When does a Dirac level dive? Critical couplings of a Gaussian charge in two dimensions

In the continuum in two dimensions (ħ = c = 1, unit mass), the radial Dirac equations are G′ + κG/r = (1 + E − V)F and F′ − κF/r = (1 − E + V)G. Here V = −ζf, with f = erf(1.6r)/r. For κ = −1/2, 1/2 and −3/2, bound the ζ at which the lowest level reaches the lower continuum, E = −1. Errors are relative to that ζ.

Bounds are rounded outwards (lower ones down, upper ones up). Errors come from the printed numbers.

At E = −1, eliminating F leaves the form ∫[(G′ + κG/r)²/(ζf) + (2 − ζf)G²] dr, which is positive until the level dives. Completing the square with any y(r) gives ζ ≥ inf L, where L = (2 + y′ − 2κy/r)/((1 + y²)f). Setting the form to zero for a trial G, with averages in G², gives ζ ≤ (1 + √(1 + PK))/P, with P = ⟨f⟩ and K = ⟨(G′/G + κ/r)²/f⟩. From a simple start, and with coefficients from convex optimization, each step adds the term that does best and can be rounded and proved in interval arithmetic, with near ties going to the shorter formula. A few of the others, picked by rank, are compared with it, using unrounded and uncertified optima. The tables give L at a few radii, the lower bound's error, and the time to round and prove it. Errors are measured from the middle of a validated node count's interval.

Take κ = −1/2.
1. With y = 0.4, L = (2 + 0.4/r)/(1.16f) ≥ 1.62, tightest at r ≈ 0.46.
2. Adding r/√(4 + r²) removes 96% of the error. That gain would be 94% as large with e^(−0.5r) and 45% with r/(0.04 + r²). The constant drops out. With y = 1.85r/√(4 + r²), y′ + y/r = 1.85(8 + r²)/(4 + r²)^(3/2) and L ≥ 2.096, tightest at r ≈ 0.61.
3. Adding r/(1 + r²) removes 79% of the error. That gain would be 97% as large with r/√(0.25 + r²) and 3.9% with r/√(0.0004 + r²). With y = 1.99r/√(4 + r²) − 0.087r/(1 + r²), y′ + y/r = 1.99(8 + r²)/(4 + r²)^(3/2) − 0.174/(1 + r²)² and L ≥ 2.1113, tightest at r ≈ 0.45.
4. Adding r/√(1 + r²) removes 53% of the error. That gain would be 94% as large with r/(4 + r²) and under 1% with √r. With y = 1.5r/√(4 + r²) − 0.319r/(1 + r²) + 0.4769r/√(1 + r²), y′ + y/r = 1.5(8 + r²)/(4 + r²)^(3/2) − 0.638/(1 + r²)² + 0.4769(2 + r²)/(1 + r²)^(3/2) and L ≥ 2.1135, tightest at r ≈ 0, 0.66 and 1.6.
A node count gives 2.11541 < ζ < 2.11542.
step | L(0.06) | L(0.25) | L(0.55) | L(1) | L(2) | error | time
1 | 4.15 | 1.81 | 1.64 | 2.12 | 3.79 | 23% | 10 ms
2 | 2.132 | 2.119 | 2.097 | 2.122 | 2.199 | 0.92% | 40 ms
3 | 2.1136 | 2.1125 | 2.1119 | 2.1233 | 2.1145 | 0.19% | 70 ms
4 | 2.1137 | 2.1147 | 2.1139 | 2.1162 | 2.1245 | 0.091% | 0.2 s
G = √r e^(−1.4r) has P ≈ 1.30007 and K = ⟨1.4²/f⟩ ≈ 1.71578, so ζ ≤ 2.152 (1.7%).

Take κ = 1/2.
1. With y = −0.4, L = (2 + 0.4/r)/(1.16f) ≥ 1.62, tightest at r ≈ 0.45.
2. Adding 1/√r removes 94% of the error. That gain would be 96% as large with 1/(0.2 + r). With y = 1.6 − 1.5/√r, y′ − y/r = −1.6/r + 2.25/r^(3/2) and L ≥ 2.681, tightest at r ≈ 0.24 and 0.91.
3. Adding r/√(0.25 + r²) removes 80% of the error. That gain would be 84% as large with r/(1 + r²). With y = 3.5 − 2.17/√r − 1.3442r/√(0.25 + r²), y′ − y/r = −3.5/r + 3.255/r^(3/2) + 10.7536r²/(1 + 4r²)^(3/2) and L ≥ 2.736, tightest at r ≈ 0.53 and 1.2.
A node count gives 2.7496 < ζ < 2.7497.
step | L(0.07) | L(0.29) | L(0.62) | L(1.1) | L(2) | error | time
1 | 3.70 | 1.73 | 1.68 | 2.27 | 3.79 | 41% | 9 ms
2 | 3.187 | 2.689 | 2.722 | 2.703 | 3.092 | 2.5% | 80 ms
3 | 2.855 | 2.754 | 2.738 | 2.737 | 2.803 | 0.50% | 0.2 s
G = r^(3/2) e^(−2.1r) has P ≈ 1.09352 and K = ⟨(2/r − 2.1)²/f⟩ ≈ 2.84926, so ζ ≤ 2.770 (0.74%). G = r^(7/2) e^(−8.5√r) has P ≈ 1.10367 and K = ⟨(4/r − 4.25/√r)²/f⟩ ≈ 2.88839, so ζ ≤ 2.761 (0.41%).

Take κ = −3/2.
1. With y = 0.6, L = (2 + 1.8/r)/(1.36f) ≥ 2.65, tightest at r ≈ 0.68.
2. Adding r/√(4 + r²) removes 97% of the error. That gain would be 94% as large with e^(−0.5r). The constant drops out. With y = 1.89r/√(4 + r²), y′ + 3y/r = 1.89(16 + 3r²)/(4 + r²)^(3/2) and L ≥ 3.105, tightest at r ≈ 0.76.
3. Adding r/(0.25 + r²) removes 58% of the error. That gain would be 88% as large with r/√(0.25 + r²). With y = 1.899r/√(4 + r²) − 0.0109r/(0.25 + r²), y′ + 3y/r = 1.899(16 + 3r²)/(4 + r²)^(3/2) − 0.1744(1 + 2r²)/(1 + 4r²)² and L ≥ 3.1143, tightest at r ≈ 0, 0.68 and 1.9.
A node count gives 3.12111 < ζ < 3.12112.
step | L(0.2) | L(0.45) | L(0.75) | L(1.2) | L(2) | error | time
1 | 4.63 | 2.87 | 2.67 | 3.11 | 4.26 | 15% | 10 ms
2 | 3.182 | 3.133 | 3.106 | 3.121 | 3.115 | 0.52% | 30 ms
3 | 3.1223 | 3.1210 | 3.1150 | 3.1306 | 3.1151 | 0.22% | 70 ms
G = r^(3/2) e^(−2.3r) has P ≈ 1.15364 and K = ⟨2.3²/f⟩ ≈ 5.09982, so ζ ≤ 3.142 (0.67%). G = r² e^(−3r) has P ≈ 1.17282 and K = ⟨(0.5/r − 3)²/f⟩ ≈ 5.23145, so ζ ≤ 3.1303 (0.29%).

The local and trial bounds alone prove that κ = −1/2 dives before κ = 1/2, and prove that κ = 1/2 dives before κ = −3/2.